A one-dimensional mixture of five Bose gases with contact repulsion

Spinless particles fill an infinite line, with ħ = 1, total density 1 and pair potentials λc δ(x − x′). We bound the ground-state energy per particle, E, at λ = 0.02, 0.2, 0.5 and 5.

Species | Density | Mass | c with A | c with B | c with C | c with D | c with E
A (boson) | 0.1 | 1 | 6 | 5 | 3 | 6 | 0
B (boson) | 0.2 | 1 | 5 | 5 | 2 | 0 | 3
C (boson) | 0.1 | 1 | 3 | 2 | 3 | 2 | 3
D (boson) | 0.5 | 1 | 6 | 0 | 2 | 6 | 5
E (boson) | 0.1 | 2 | 0 | 3 | 3 | 5 | 8

Bounds on E and e(γ) are rounded outwards (lower ones down, upper ones up). Gaps come from the printed numbers.

A Lieb–Liniger gas of density n, inverse mass μ and coupling g has the energy density μn³e(γ)/2, with γ = g/(μn). Here e rises from γ at weak coupling to π²/3, and is enclosed from its integral equation, at the unrounded γ. The lowest state of any symmetry is bosonic, so this is a lower bound for any set of species that share μ and g. Split H into such pieces, where the μ's of those that hold a species add to at most its 1/mass, and the g's of those that hold a pair to at most its λc. The pieces' energies add to a lower bound.

λ | Piece | n | μ | g | γ | e(γ) ≥ | Energy
0.02 | ABC | 0.4 | 0.16 | 0.02 | 0.313 | 0.2446 | 0.001252
0.02 | ACD | 0.7 | 0.39 | 0.04 | 0.147 | 0.1241 | 0.008300
0.02 | AB | 0.3 | 0.11 | 0.02 | 0.606 | 0.4293 | 0.000638
0.02 | AD | 0.6 | 0.339 | 0.04 | 0.197 | 0.1621 | 0.005935
0.02 | BE | 0.3 | 0.23 | 0.06 | 0.870 | 0.5735 | 0.001781
0.02 | DE | 0.6 | 0.27 | 0.04 | 0.247 | 0.1987 | 0.005794
So E ≥ 0.02370. Unused coupling: AB 0.06, AD 0.04, BC 0.02, CE 0.06, DE 0.06, EE 0.06.
0.2 | ABC | 0.4 | 0.077 | 0.08 | 2.60 | 1.2405 | 0.00306
0.2 | ACD | 0.7 | 0.39 | 0.4 | 1.47 | 0.84800 | 0.05672
0.2 | BCE | 0.4 | 0.12 | 0.12 | 2.50 | 1.2117 | 0.00465
0.2 | AB | 0.3 | 0.039 | 0.071 | 6.07 | 1.9277 | 0.00101
0.2 | AD | 0.6 | 0.494 | 0.649 | 2.19 | 1.1143 | 0.05945
0.2 | BE | 0.3 | 0.26 | 0.48 | 6.15 | 1.9391 | 0.00681
0.2 | DE | 0.6 | 0.116 | 0.151 | 2.17 | 1.1076 | 0.01388
0.2 | B | 0.2 | 0.504 | 0.249 | 2.47 | 1.2027 | 0.00242
0.2 | E | 0.1 | 0.004 | 0.849 | 2120 | 3.2836 | 0.00001
So E ≥ 0.1480. Unused coupling: AB 0.849, AC 0.12, AD 0.151, BC 0.2, CE 0.48, DE 0.849.
0.5 | ABC | 0.4 | 0.27 | 0.5 | 4.63 | 1.705 | 0.0147
0.5 | ACD | 0.7 | 0.065 | 0.16 | 3.52 | 1.479 | 0.0165
0.5 | CDE | 0.7 | 0.34 | 0.84 | 3.53 | 1.482 | 0.0864
0.5 | AB | 0.3 | 0.072 | 0.34 | 15.7 | 2.599 | 0.0025
0.5 | AD | 0.6 | 0.593 | 2 | 5.62 | 1.865 | 0.1194
0.5 | BE | 0.3 | 0.157 | 0.75 | 15.9 | 2.605 | 0.0055
0.5 | B | 0.2 | 0.501 | 0.91 | 9.08 | 2.241 | 0.0045
0.5 | E | 0.1 | 0.003 | 2.41 | 8030 | 3.288 | 5×10⁻⁶
So E ≥ 0.249. Unused coupling: AB 1.66, AC 0.84, AD 0.84, BC 0.5, BE 0.75, CE 0.66, DE 1.66.
5 | ABC | 0.4 | 0.27 | 5 | 46.3 | 3.023 | 0.0261
5 | ACD | 0.7 | 0.37 | 5.1 | 19.7 | 2.716 | 0.1723
5 | CDE | 0.7 | 0.359 | 4.89 | 19.5 | 2.710 | 0.1669
5 | AB | 0.3 | 0.23 | 11 | 159 | 3.208 | 0.0100
5 | AD | 0.6 | 0.125 | 8.9 | 119 | 3.181 | 0.0429
5 | DE | 0.6 | 0.141 | 10.7 | 126 | 3.188 | 0.0485
5 | B | 0.2 | 0.5 | 9 | 90.0 | 3.148 | 0.0063
5 | C | 0.1 | 0.001 | 0.01 | 100 | 3.162 | 2×10⁻⁶
5 | D | 0.5 | 0.005 | 0.41 | 164 | 3.211 | 0.0010
So E ≥ 0.474. Unused coupling: AB 9, AC 4.9, AD 16, BC 5, BE 15, CD 0.01, CE 10.11, DE 9.41, EE 24.41.

From above, a group of species shares one Lieb–Liniger wavefunction, with μ averaged over its particles and g over its pairs. Groups that overlap are independent, and add the mean field λc n n′ for each two of their species. Separate domains divide the line; n is then the density inside one, and its energy is weighted by its share.

λ | Group | Domain (share) | n | μ | g | γ | e(γ) ≤ | Energy
0.02 | A | 1 (0.2) | 0.5 | 1 | 0.12 | 0.240 | 0.1939 | 0.002424
0.02 | E | 1 (0.2) | 0.5 | 0.5 | 0.16 | 0.640 | 0.4490 | 0.002806
0.02 | B | 2 (0.8) | 0.25 | 1 | 0.1 | 0.400 | 0.3030 | 0.001894
0.02 | C | 2 (0.8) | 0.125 | 1 | 0.06 | 0.480 | 0.3537 | 0.000276
0.02 | D | 2 (0.8) | 0.625 | 1 | 0.12 | 0.192 | 0.1587 | 0.015498
Mean field adds 0.003500, so E ≤ 0.02640.
0.2 | A | 1 (0.19) | 10/19 | 1 | 1.2 | 2.28 | 1.1438 | 0.01584
0.2 | E | 1 (0.19) | 10/19 | 0.5 | 1.6 | 6.08 | 1.9294 | 0.01336
0.2 | BC | 2 (0.81) | 10/27 | 1 | 31/45 | 1.86 | 1.0007 | 0.02059
0.2 | D | 2 (0.81) | 50/81 | 1 | 1.2 | 1.94 | 1.0308 | 0.09819
Mean field adds 0.02469, so E ≤ 0.1727.
0.5 | A | 1 (0.18) | 5/9 | 1 | 3 | 5.40 | 1.833 | 0.0283
0.5 | E | 1 (0.18) | 5/9 | 0.5 | 4 | 14.4 | 2.549 | 0.0197
0.5 | B | 2 (0.71) | 20/71 | 1 | 2.5 | 8.88 | 2.225 | 0.0177
0.5 | D | 2 (0.71) | 50/71 | 1 | 3 | 4.26 | 1.637 | 0.2030
0.5 | C | 3 (0.11) | 10/11 | 1 | 1.5 | 1.65 | 0.9220 | 0.0381
So E ≤ 0.307.
5 | A | 1 (0.16) | 0.625 | 1 | 30 | 48.0 | 3.033 | 0.0592
5 | E | 1 (0.16) | 0.625 | 0.5 | 40 | 128 | 3.190 | 0.0312
5 | B | 2 (0.71) | 20/71 | 1 | 25 | 88.8 | 3.147 | 0.0250
5 | D | 2 (0.71) | 50/71 | 1 | 30 | 42.6 | 3.003 | 0.3723
5 | C | 3 (0.13) | 10/13 | 1 | 15 | 19.5 | 2.712 | 0.0802
So E ≤ 0.568.

Method | λ = 0.02 | λ = 0.2 | λ = 0.5 | λ = 5
E ≥, pieces of one species (0.04 s per λ) | 0.01450 | 0.0838 | 0.133 | 0.209
E ≥, pieces of up to two species (0.2 s) | 0.02151 | 0.1331 | 0.221 | 0.373
E ≥, pieces of up to three species (0.3 s) | 0.02370 | 0.1480 | 0.249 | 0.474
E ≥, pieces of up to four species (0.2 s) | 0.02370 | 0.1480 | 0.249 | 0.474
E ≥, pieces of up to five species (0.2 s) | 0.02370 | 0.1480 | 0.249 | 0.474
E ≤, all independent | 0.03271 | 0.2659 | 0.589 | 4.760
E ≤, one group | 0.03273 | 0.2493 | 0.490 | 1.288
E ≤, all apart | 0.04814 | 0.3375 | 0.620 | 1.349
E ≤, best grouping | 0.02640 | 0.1727 | 0.307 | 0.568
best gap/upper bound | 10% | 14% | 19% | 17%